Four neutrons in the 0j15/2 shell with an attraction in J = 2 pairs alone: bounds on the lowest I = 8 level

Four neutrons occupy one j = 15/2 orbit, a finite basis of 16 states. In MeV,
H = −n₂,
where n_J counts the pairs of angular momentum J = 0, 2, …, 14. The lowest level thus has as many J = 2 pairs as its quantum numbers permit. Bound E, the lowest of the seven levels with total spin I = 8.

Bounds are rounded outwards (lower ones down, upper ones up), and the certificate's collected terms down. Gaps and percentages come from the printed numbers.

⟨H⟩ depends only on the mean n_J ≥ 0, so minimizing it under any conditions that every state obeys bounds E from below. There are 4·3/2 = 6 pairs, so E ≥ 6·(−1) = −6. Written as a sum over pairs, I² fixes X = 6 n₂ + 20 n₄ + 42 n₆ + 72 n₈ + 110 n₁₀ + 156 n₁₂ + 210 n₁₄ at I(I + 1) + 4·2·j(j + 1) = 72 + 510 = 582. These sum rules give −3.33, at n₂ = 113/34 and n₁₄ = 91/34.

The square of the rank-k multipole operator (k = 2, …, 15) can't be negative. Recoupled into pairs, it is G_k = 4 + 2 Σ R_k(J) n_J ≥ 0, with R_k(J) = −16{15/2 15/2 J; 15/2 15/2 k} (a 6j symbol). With v particles unpaired (the seniority), the quasi-spin Casimir gives n₀ = (4 − v)(14 − v)/32. The levels divide into 1 with v = 2 and 6 with v = 4, so n₀ ≤ 3/4.

Of these 15 inequalities the minimum violates three. Each step imposes the violated one that raises the bound most. Bounds come from the unrounded minima.
1. G₃ = 4 − (881790 n₀ + 642694 n₂ + 194470 n₄ − 236642 n₆ − 400722 n₈ − 164970 n₁₀ + 294294 n₁₂ + 248430 n₁₄)/440895 is −2.35 there. Imposing G₃ ≥ 0 gives E ≥ −2.56, at n₂ ≈ 2.56, n₈ ≈ 1.13 and n₁₄ ≈ 2.31. In its place, G₁₅ (which was −0.56) would give −2.92 and G₅ (which was −0.85) would give −3.19.
2. G₅ = 4 − (25194 n₀ + 9386 n₂ − 8758 n₄ − 7462 n₆ + 6738 n₈ + 4914 n₁₀ − 9438 n₁₂ + 11154 n₁₄)/12597 is −0.557 there. Imposing G₅ ≥ 0 gives E ≥ −2.48, at n₂ ≈ 2.48, n₈ ≈ 1.11, n₁₂ ≈ 0.352 and n₁₄ ≈ 2.06.
Now all 15 hold. For a certificate, subtract the conditions with rounded multipliers, collect terms, and give all 6 pairs the lowest coefficient:
H ≥ H − 0.308 G₃ − 0.14 G₅ − 0.00365 (X − 582)
≥ 0.332 + 0.896 n₀ − 0.469 n₂ − 0.035 n₄ − 0.402 n₆ − 0.468 n₈ − 0.463 n₁₀ − 0.469 n₁₂ − 0.469 n₁₄
≥ 0.332 − 6·0.469 ≥ −2.49. The unrounded certificate, which isn't printed, proves the stronger −2.48.
Leaving out one group at a time, the linear program falls to −3.33 without the odd-rank G_k, and can spare seniority or the even-rank G_k.

Trial states in this sector bound E from above. The one of seniority 2, with n_J ≈ 0.75, 0.16, 0.32, 0.71, 1.15, 1.14, 0.65, 1.12, gives E ≤ −0.16. One of greatest G₂, with n_J ≈ 0.16, 0.58, 1.40, 0.67, 0.79, 0.36, 0.07, 1.98, gives E ≤ −0.57. The best I = 8 vector in 57 determinants (10 ms), with n_J ≈ 0.004, 1.32, 0.30, 0.69, 0.84, 0.76, 0.81, 1.28, gives E ≤ −1.31. The best vector's excess of 1.18 MeV over −2.49 comes from the certificate's terms (multiplier times value in the unrounded state), led by 0.308·2.10 for G₃ (55%), 0.14·2.35 for G₅ (28%), 0.434·0.302 for n₄ (11%) and 0.067·0.686 for n₆ (4%). The other 2% is rounding and smaller terms.

For O of the form a†a†a† (T1) or a†a†a (T2), the three-body terms of O†O + OO† ≥ 0 cancel, which leaves 40 matrix conditions on the n_J, of size ≤ 8. Step 2 violates 13, above all T2 at rank 9/2. That one implies −52 n₀ − 56 n₂ + 133 n₄ + 121 n₆ − 13 n₈ + 8 n₁₀ + 98 n₁₂ − 27 n₁₄ ≥ 0, where step 2 has −174, and this cut alone gives −2.21. With all 40, a minimum (uncertified) has n_J ≈ 0, 1.94, 0.01, 0.73, 0.63, 0.18, 0.97, 1.54.
conditions | E ≥ | gap | time
sum rules | −3.33 | 191% | <1 ms
linear program | −2.48 | 110% | 1 ms
+ T1 | −2.48 | 110% | 20 ms
+ T2 | −1.95 | 60% | 70 ms
Gaps to the upper bound are shares of the 1.06 MeV of binding below −0.25, the mean energy of all states. So −1.95 ≤ E ≤ −1.31 MeV, with the lower bound from the T2 row, whose own certificate isn't printed.

Nearby spins have these numbers of levels, two lower bounds and upper bound.
I | levels | linear program | + T1, T2 | E ≤
4 | 6 | −2.67 | −2.10 | −1.85
5 | 3 | −2.64 | −2.07 | −0.99
6 | 7 | −2.59 | −2.04 | −1.23
7 | 4 | −2.54 | −2.00 | −0.99
8 | 7 | −2.48 | −1.95 | −1.31
9 | 5 | −2.42 | −1.89 | −1.00
10 | 7 | −2.35 | −1.83 | −1.32
11 | 4 | −2.27 | −1.76 | −1.03
The ground state lies at or below −1.85. Run on all 23 possible spins, listed or not, the linear program leaves I ≤ 15 for it, the least bound among the rest being −1.76 at I = 16. Adding T1 and T2 leaves I ≤ 9, the least bound among the rest being −1.83 at I = 10.